How low can the lattice energy of rigid-ion CsNbS₃ be, over all crystal structures?

Ions are modelled as classical hard spheres with central point charges: Cs⁺ of radius 1.7 Å, Nb⁵⁺ of radius 0.65 Å and S²⁻ of radius 1.85 Å. Two ions that don't overlap have the energy Z_i Z_j/r, with r in Å, so the unit is e²/(4πε₀ Å), about 14.4 eV. The radii only define a model, which needn't reproduce a real compound. Bound E₀, the infimum of the Ewald energy per formula unit over all periodic arrangements with the composition CsNbS₃, at any density and with any cell.

Bounds are rounded outwards (lower ones down, upper ones up). Gaps come from the printed bounds.

Onsager spreads each charge over its ion's surface. By Newton's theorem no pair energy changes, and the total with the self-energies Z²/(2R) is a nonnegative field energy. So E₀ ≥ −(1/1.7 + 25/0.65 + 12/1.85)/2 ≈ −(0.5882 + 38.4615 + 6.4865)/2 ≥ −22.8. Shells of like sign may overlap, since that only lowers their repulsion. So the cations' shells can grow by δ if the anions' shrink by δ. The best δ solves 1/(1.7 + δ)² + 25/(0.65 + δ)² = 12/(1.85 − δ)², and δ = 0.83 gives E₀ ≥ −(1/2.53 + 25/1.48 + 12/1.02)/2 ≈ −(0.3953 + 16.8919 + 11.7647)/2 ≥ −14.53.

The contact distances are Cs–Cs 3.4, Cs–Nb 2.35, Cs–S 3.55, Nb–Nb 1.3, Nb–S 2.5, S–S 3.7, and the radius ratios are 0.92 and 0.35. Each structure type (or its antitype) below has its free parameters tuned within a range and is shrunk until ions touch. Only the nearest shells are listed.
type | S around Cs | S around Nb | touching, to 0.5% | volume (Å³) | E, at most
tilted perovskite (c/a = 2.46) | 3 at 3.55, 6 at 3.70 | 6 at 2.62, 12 at 5.75–5.76 | Cs–S, S–S | 143 | −11.188
cubic perovskite | 12 at 3.70, 24 at 6.41 | 6 at 2.62, 24 at 5.85 | S–S | 143 | −11.186
ilmenite (c/a = 3.5) | 6 at 3.55–3.58, 3 at 5.14 | 3 at 2.50, 3 at 3.03 | Cs–S, Nb–S, S–S | 180 | −10.489
BaNiO₃ (c/a = 0.7) | 6 at 4.27, 6 at 4.42 | 6 at 2.63, 6 at 5.09 | S–S | 207 | −9.945
The first is R-3c (hexagonal axes) with a = 7.384 and c/a = 2.455, Cs at (0, 0, 1/4), Nb at (0, 0, 0), S at (0.481, 0, 1/4).
The tilted perovskite type lies 3.342 above the better smearing bound. No shells overlap in it, so all of that is field energy.

More generally, replace each pair energy by a smooth h_ij(r) that is no larger beyond contact. If the matrix of Fourier transforms ĥ_ij(k) is positive semidefinite, the sum of h over all pairs and self-pairs is a sum of squares over k, so E₀ ≥ −[h_CsCs(0) + h_NbNb(0) + 3h_SS(0)]/2. A semidefinite program takes h_ij as a Gaussian-smoothed pair energy plus a polynomial in r² times a Gaussian, and interval arithmetic verifies it. Its dual is the relaxed optimum, a set of neighbour shells (uncertified, and counted only above 0.02 neighbours) that no crystal need have. Gaps are relative to the best lattice energy found.
method | S touching Cs | S touching Nb | h_CsCs(0), h_NbNb(0), h_SS(0) | lower bound | gap | seconds (per Gaussian width)
ionic radii | – | – | 0.588, 38.462, 2.162 | −22.8 | 104% | –
shifted radii | – | – | 0.395, 16.892, 3.922 | −14.53 | 30% | –
degree 3 | 0.32 | 7.59 | 0.338, 12.323, 3.979 | −12.30 | 9.9% | 1.0
degree 7 | 1.17 | 6.78 | 0.32297, 12.13626, 3.80357 | −11.935 | 6.7% | 1.4
degree 15 | 1.24 | 6.7 | 0.3222, 12.1857, 3.7661 | −11.904 | 6.4% | 3.2
degree 23 | 1.24 | 6.69 | 0.3221, 12.1858, 3.7654 | −11.903 | 6.4% | 5.3
So −11.903 ≤ E₀ ≤ −11.188.

nearest shells | relaxed optimum | tilted perovskite type
Cs around Cs | 2.61 at 7.98, 2.13 at 9.62 | 6 at 5.23, 12 at 7.38–7.40
Nb around Cs | 1.57 at 5.65, 1.38 at 8.54 | 8 at 4.52–4.53, 24 at 8.66–8.67
S around Cs | 1.24 at 3.55, 3.28 at 6.06 | 3 at 3.55, 6 at 3.70
Nb around Nb | 9.61 at 4.63, 4.54 at 5.68 | 6 at 5.23, 12 at 7.38–7.40
S around Nb | 6.69 at 2.50, 24.3 at 5.00 | 6 at 2.62, 12 at 5.75–5.76
S around S | 12.4 at 3.70, 11.9 at 5.59 | 8 at 3.70, 2 at 5.03
Without the hard cores between like charges, the bound falls to −13.02, and the optimum has S–S pairs at 2.71.